Ground state of a quantum graph with two independent loops and five Dirichlet ends

The wires are BD, CI, DE, DF, DG, EJ, CO, FO, IO of length 1; AB, BC, FH, HI, HJ, EO, JO of length 2. On each, the Hamiltonian is −d²/dx². At an end marked O, ψ = 0. At the vertices A to J, ψ is continuous and its outgoing slopes add up to zero. Bound the lowest level λ₁.

Bounds are rounded outwards (lower ones down, upper ones up), and the tabulated energies are rounded up. Gaps come from the printed bounds.

The total length is 23, and cutting AB or DG would isolate a part from O, so rearrangement onto an interval with one free end gives λ₁ ≥ π²/2116 ≥ 0.00466.

The torsion function w solves −w″ = 1. Its vertex values, named after the vertices, obey Σ(own − neighbour's)/ℓ = Σℓ/2, summed over a vertex's wires, of lengths ℓ:

A − B = 2
−A + 4B − C − 2D = 5
−B + 5C − 2I = 4
−B + 4D − E − F − G = 2
−2D + 5E − 2J = 4
−2D + 5F − H = 4
−2D + 2G = 1
−F + 3H − I − J = 6
−2C − H + 5I = 4
−2E − H + 4J = 5

So (A, B, C, D, E, F, G, H, I, J) = (1575, 1283, 599, 1114, 924, 770, 1187, 1038, 564, 904)/146.

wire | ℓ | w, with x from the first end | maximum | ∫w | ∫w²
AB | 2 | 1575/146 − x²/2 | 10.788 at A | 20.24 | 205.6
BC | 2 | 1283/146 − 98x/73 − x²/2 | 8.788 at B | 13.56 | 95.6
BD | 1 | 1283/146 − 48x/73 − x²/2 | 8.788 at B | 8.29 | 68.9
CI | 1 | 599/146 + 19x/73 − x²/2 | 4.137 at x = 19/73 | 4.07 | 16.5
DE | 1 | 557/73 − 117x/146 − x²/2 | 7.630 at D | 7.06 | 50.0
DF | 1 | 557/73 − 271x/146 − x²/2 | 7.630 at D | 6.54 | 43.2
DG | 1 | 557/73 + x − x²/2 | 8.130 at G | 7.96 | 63.4
EJ | 1 | 462/73 + 53x/146 − x²/2 | 6.395 at x = 53/146 | 6.34 | 40.2
FH | 2 | 385/73 + 140x/73 − x²/2 | 7.113 at x = 140/73 | 13.05 | 85.8
HI | 2 | 519/73 − 91x/146 − x²/2 | 7.110 at H | 11.64 | 69.5
HJ | 2 | 519/73 + 79x/146 − x²/2 | 7.256 at x = 79/146 | 13.97 | 97.7
CO | 1 | 599/146 − 263x/73 − x²/2 | 4.103 at C | 2.13 | 6.0
EO | 2 | 462/73 − 158x/73 − x²/2 | 6.329 at E | 7.00 | 31.2
FO | 1 | 385/73 − 697x/146 − x²/2 | 5.274 at F | 2.72 | 9.7
IO | 1 | 282/73 − 491x/146 − x²/2 | 3.863 at I | 2.01 | 5.3
JO | 2 | 452/73 − 153x/73 − x²/2 | 6.192 at J | 6.86 | 30.0

For a positive function, the least value of −w″/w is a lower bound (Barta), so λ₁ ≥ 1/max w ≥ 0.09269. As a trial state, w gives λ₁ ≤ ∫w/∫w² ≈ 133.4/918.6, at most 0.1453.

Grounding one more vertex (ψ = 0 there) gives a lowest level of at most λ₂. The new torsion function peaks at 6.516 for A, 5.608 for B, 8.624 for C, 5.178 for D, 8.081 for E, 8.381 for F, 8.144 for G, 9.197 for H, 9.656 for I and 9.152 for J. With D grounded it has A = 17989/3474, B = 11041/3474, C = 2935/1158, E = 3836/1737, F = 3011/1737, G = 1/2, H = 8107/1737, I = 4772/1737, J = 6116/1737 and peaks at A, so Barta gives λ₂ ≥ 0.193.

With more digits, the energy of w is 133.444/918.641 ≈ 0.145262, and its variance is 23/918.641 − 0.145262² ≈ 0.003936. Temple's bound is 0.145262 − 0.003936/(0.193 − 0.145262), so λ₁ ≥ 0.0628, no better than Barta's 0.09269. Each further step solves −v″ = w and replaces w by v. The table gives its energy and variance, and Temple's bound both with λ₂ ≥ 0.193 and with λ₂ ≥ 0.313, which an exact count of levels proves.

step | upper | variance | lower, with 0.193 | with 0.313 | smaller gap/upper | time so far
1 | 0.145263 | 0.003936 | 0.0628 | 0.1217 | 16% | <1 ms
2 | 0.14094 | 0.0001467 | 0.13812 | 0.14008 | 0.61% | 2 ms
3 | 0.14034 | 2.6×10⁻⁵ | 0.13984 | 0.14018 | 0.11% | 4 ms
4 | 0.14021913 | 5.04×10⁻⁶ | 0.140123 | 0.140189 | 0.021% | 7 ms